Twelve impenetrable particles of unequal masses

Point particles of masses 1, 1, 3, 6, 6, 3, 3, 6, 1, 3, 6 and 6 keep that order in a hard box of length 1. H = −Σ(1/mᵢ)∂ᵢ², and ψ vanishes at every contact, so this is a billiard in a 12-simplex. Bound its ground energy E, in units of π².

Bounds are rounded outwards (lower ones down, upper ones up). Percentages come from the printed bounds.

Equal masses m are free fermions with E = 650/m, and adding mass lowers E, so 325/3 ≤ E ≤ 650.

Let s₀, …, s₁₂ be the gaps. Their product φ is positive, and its local energy Hφ/φ, whose minimum is a lower bound (Barta), is 2/(s₀s₁) + 2/(s₁s₂) + 2/(3s₂s₃) + 1/(3s₃s₄) + 1/(3s₄s₅) + 2/(3s₅s₆) + 2/(3s₆s₇) + 1/(3s₇s₈) + 2/(s₈s₉) + 2/(3s₉s₁₀) + 1/(3s₁₀s₁₁) + 1/(3s₁₁s₁₂). Apply AM–GM with the weights (8, 6, 4, 3, 3, 4, 5, 2, 8, 4, 3, 5)/55. The resulting monomial is least at s = (8, 14, 10, 7, 6, 7, 9, 7, 10, 12, 7, 8, 5)/110, so π²E ≥ 8×55³/(5⁵·6¹²·7²⁸·8³²·9⁹·10²⁰·12²⁶·14¹⁴·15⁵·18⁹·30⁵)^(1/55), or E ≥ 148.7.

Dropping the kinetic energy of every (k + 1)-th particle turns it into a wall that may stand anywhere. A block between walls costs e/length², and by Hölder the blocks together cost at least (Σ∛e)³. Unequal blocks are triangles and tetrahedra, certified by finite elements. Their e and all cube roots are rounded down.

k | frozen particles | blocks' masses and e | cost
1 | 1, 3, 5, 7, 9, 11 | (1) 1; (6) 1/6; (3) 1/3; (6) 1/6; (3) 1/3; (6) 1/6 | (1 + 0.550 + 0.693 + 0.550 + 0.693 + 0.550)³ ≥ 65.74
1 | 2, 4, 6, 8, 10, 12 | (1) 1; (3) 1/3; (6) 1/6; (3) 1/3; (1) 1; (6) 1/6 | (1 + 0.693 + 0.550 + 0.693 + 1 + 0.550)³ ≥ 90.27
2 | 1, 4, 7, 10 | (1, 3) 3.111; (6, 3) 1.214; (6, 1) 2.475; (6, 6) 5/6 | (1.459 + 1.066 + 1.352 + 0.941)³ ≥ 111.8
2 | 2, 5, 8, 11 | (1) 1; (3, 6) 1.214; (3, 3) 5/3; (1, 3) 3.111; (6) 1/6 | (1 + 1.066 + 1.185 + 1.459 + 0.550)³ ≥ 145.5
2 | 3, 6, 9, 12 | (1, 1) 5; (6, 6) 5/6; (3, 6) 1.214; (3, 6) 1.214 | (1.709 + 0.941 + 1.066 + 1.066)³ ≥ 109.3
3 | 1, 5, 9 | (1, 3, 6) 6.090; (3, 3, 6) 3.752; (3, 6, 6) 3.054 | (1.826 + 1.553 + 1.450)³ ≥ 112.6
3 | 2, 6, 10 | (1) 1; (3, 6, 6) 3.054; (3, 6, 1) 6.416; (6, 6) 5/6 | (1 + 1.450 + 1.858 + 0.941)³ ≥ 144.6
3 | 3, 7, 11 | (1, 1) 5; (6, 6, 3) 3.054; (6, 1, 3) 5.925; (6) 1/6 | (1.709 + 1.450 + 1.809 + 0.550)³ ≥ 168.0
3 | 4, 8, 12 | (1, 1, 3) 10.12; (6, 3, 3) 3.752; (1, 3, 6) 6.090 | (2.163 + 1.553 + 1.826)³ ≥ 170.2

Each particle moves in k of its k + 1 rows, so E ≥ 65.74 + 90.27 ≥ 156.0, E ≥ (111.8 + 145.5 + 109.3)/2 ≥ 183.3 and E ≥ (112.6 + 144.6 + 168.0 + 170.2)/3 ≥ 198.4. From above, try Πsᵃ, with a power a for each gap.

gap | adjacent Σ1/m | a | Σ(1/m)/(2a − 1) | mean s
s₀ | 1 | 3/2 | 1/2 | 4/50.5 = 0.079
s₁ | 1 + 1 = 2 | 2 | 2/3 | 5/50.5 = 0.099
s₂ | 1 + 1/3 = 4/3 | 7/4 | 8/15 | 4.5/50.5 = 0.089
s₃ | 1/3 + 1/6 = 1/2 | 5/4 | 1/3 | 3.5/50.5 = 0.069
s₄ | 1/6 + 1/6 = 1/3 | 5/4 | 2/9 | 3.5/50.5 = 0.069
s₅ | 1/6 + 1/3 = 1/2 | 5/4 | 1/3 | 3.5/50.5 = 0.069
s₆ | 1/3 + 1/3 = 2/3 | 3/2 | 1/3 | 4/50.5 = 0.079
s₇ | 1/3 + 1/6 = 1/2 | 5/4 | 1/3 | 3.5/50.5 = 0.069
s₈ | 1/6 + 1 = 7/6 | 7/4 | 7/15 | 4.5/50.5 = 0.089
s₉ | 1 + 1/3 = 4/3 | 7/4 | 8/15 | 4.5/50.5 = 0.089
s₁₀ | 1/3 + 1/6 = 1/2 | 5/4 | 1/3 | 3.5/50.5 = 0.069
s₁₁ | 1/6 + 1/6 = 1/3 | 5/4 | 2/9 | 3.5/50.5 = 0.069
s₁₂ | 1/6 | 1 | 1/6 | 3/50.5 = 0.059

With Σ(2a + 1) = 50.5 and the fourth column's sum, Dirichlet's integral gives π²E ≤ 49.5×48.5×(224/45)/4. A polynomial factor improves on it:

degree | terms | E ≤ | excess over 198.4 | time
0 | 1 | 302.8 | 53% | 9 ms
1 | 13 | 293.9 | 48% | 10 ms
2 | 91 | 274.0 | 38% | 30 ms
3 | 455 | 266.1 | 34% | 0.6 s

So 198.4 ≤ E ≤ 266.1, where the lower bound is that of k = 3. The last trial state has the mean gaps (0.086, 0.110, 0.096, 0.069, 0.062, 0.068, 0.076, 0.068, 0.090, 0.094, 0.069, 0.061, 0.051).